Rabi model with a Stark term: lowest level of a sector

A doublet (σz = ±1, σ₊ = σ₋† = |↑⟩⟨↓|) couples to an untruncated oscillator a. In units of a's quantum,
H = a†a + 1.5σz − 0.25σz a†a + 0.8(a + a†)(σ₊ + σ₋).
Enclose the lowest energy E among the states that H connects to |0,↑⟩ (no quanta).

Bounds are rounded outwards (lower ones down, upper ones up). Gaps, misses and percentage errors come from the printed numbers.

aσ₋ annihilates |0,↑⟩, and a†σ₋ and a†σ₊ alternately generate |0,↑⟩, |1,↓⟩, |2,↑⟩, |3,↓⟩, |4,↑⟩, …. In this chain d(n) = ⟨n|H|n⟩ and β(n) = ⟨n−1|H|n⟩², counting sites from 0.
|2j,↑⟩: d(2j) = 2j + 1.5 − 0.25(2j) = 1.5j + 1.5, β(2j) = 0.64(2j).
|2j+1,↓⟩: d(2j+1) = (2j+1) − 1.5 + 0.25(2j+1) = 2.5j − 0.25, β(2j+1) = 0.64(2j+1).
Thus d = 1.5, −0.25, 3, 2.25, 4.5, 4.75, 6, 7.25, … and β = 0, 0.64, 1.28, 1.92, 2.56, 3.2, 3.84, 4.48, ….

For any weight q > 0, a link can lower the energy by at most qψ(n)² + (β/q)ψ(n−1)², by a completed square. So H ≥ diag R, with R(n) = d(n) − q(n) − β(n+1)/q(n+1) and q(0) = 0. The weights q(2j) = 0.64(2j) and q(2j+1) = 0.25(2j+1) give
R(2j) = 1.5j + 1.5 − 0.64(2j) − 2.56 = 0.22j − 1.06,
R(2j+1) = 2.5j − 0.25 − 0.25(2j+1) − 1 = 2j − 1.5.
So R = −1.06, −1.5, −0.84, 0.5, −0.62, … and E ≥ R(1) = −1.5.

Now keep sites 0 to 6 exact. For the tail, q(2j) = 0.64(2j) and q(2j+1) = 0.64(2j+1) give
R(2j) = 1.5j + 1.5 − 0.64(2j) − 1 = 0.22j + 0.5,
R(2j+1) = 2.5j − 0.25 − 0.64(2j+1) − 1 = 1.22j − 1.89.
Beyond site 6, R(n) ≥ R(8) = 1.38 ≥ x = −0.917, so there the pivots of H − x, eliminated inwards by p(n) = d(n) − x − β(n+1)/p(n+1), are at least q(n). From q(7) = 4.48, rounding down:
p(6): 6.917 − 4.48/4.48 → 5.917
p(5): 5.667 − 3.84/5.917 → 5.018
p(4): 5.417 − 3.2/5.018 → 4.779
p(3): 3.167 − 2.56/4.779 → 2.631
p(2): 3.917 − 1.92/2.631 → 3.187
p(1): 0.667 − 1.28/3.187 → 0.265
p(0): 2.417 − 0.64/0.265 → 0.001
All are positive, so E ≥ −0.917. The state ψ = (17, −50, 18, −9, 3, −1) has Σψ² = 3204 and Σdψ² = 433.5 − 625 + 972 + 182.25 + 40.5 + 4.75 = 1008, and the links subtract 2(850√0.64 + 900√1.28 + 162√1.92 + 27√2.56 + 3√3.2) ≥ 3942.5, so ⟨H⟩ ≤ (1008 − 3942.5)/3204 ≤ −0.915.

The coupling lowers the level by S = d(1) − E ≈ 0.666. Each row is a separate certificate, whose pivots keep more digits than the worked ones.
last site kept | lower (pivots) | upper (chain cut there) | gap/S | time
1 | −1.47 | −0.56 | 1.4 | 3 ms
2 | −0.947 | −0.854 | 0.14 | 3 ms
4 | −0.9178 | −0.9148 | 0.0045 | 3 ms
5 | −0.91667 | −0.91629 | 5.7e-4 | 3 ms
7 | −0.9164989 | −0.9164959 | 4.5e-6 | 4 ms
9 | −0.916497737 | −0.916497723 | 2.1e-8 | 3 ms

The bound −1.5 misses by 88% of S, of which 28% is ⟨R⟩ − R(1) and 72% the dropped squares. Uncertified, ⟨a†a⟩ ≈ 1.08 and ⟨σz⟩ ≈ −0.624.

Second-order perturbation theory about site 1 gives −0.25 − 0.64/1.75 − 1.28/3.25 ≈ −1.010, which is too low by 14% of S. Without the even links (rotating-wave approximation) the lowest level is in the pair |0,↑⟩, |1,↓⟩, at 0.625 − √(0.875² + 0.64) ≈ −0.5606, which is too high by 53% of S.

With the couplings scaled by λ, new round weights, and the miss and S taken from each row's upper bound:
λ | bound from the least R | E | its miss/S
0.25 | −0.3375 | [−0.2969, −0.2968] | 87%
0.5 | −0.580 | [−0.432, −0.431] | 82%
1.5 | −2.570 | [−1.654, −1.653] | 65%
2 | −4.75 | [−2.68, −2.67] | 86%
3 | −8.53 | [−5.78, −5.77] | 50%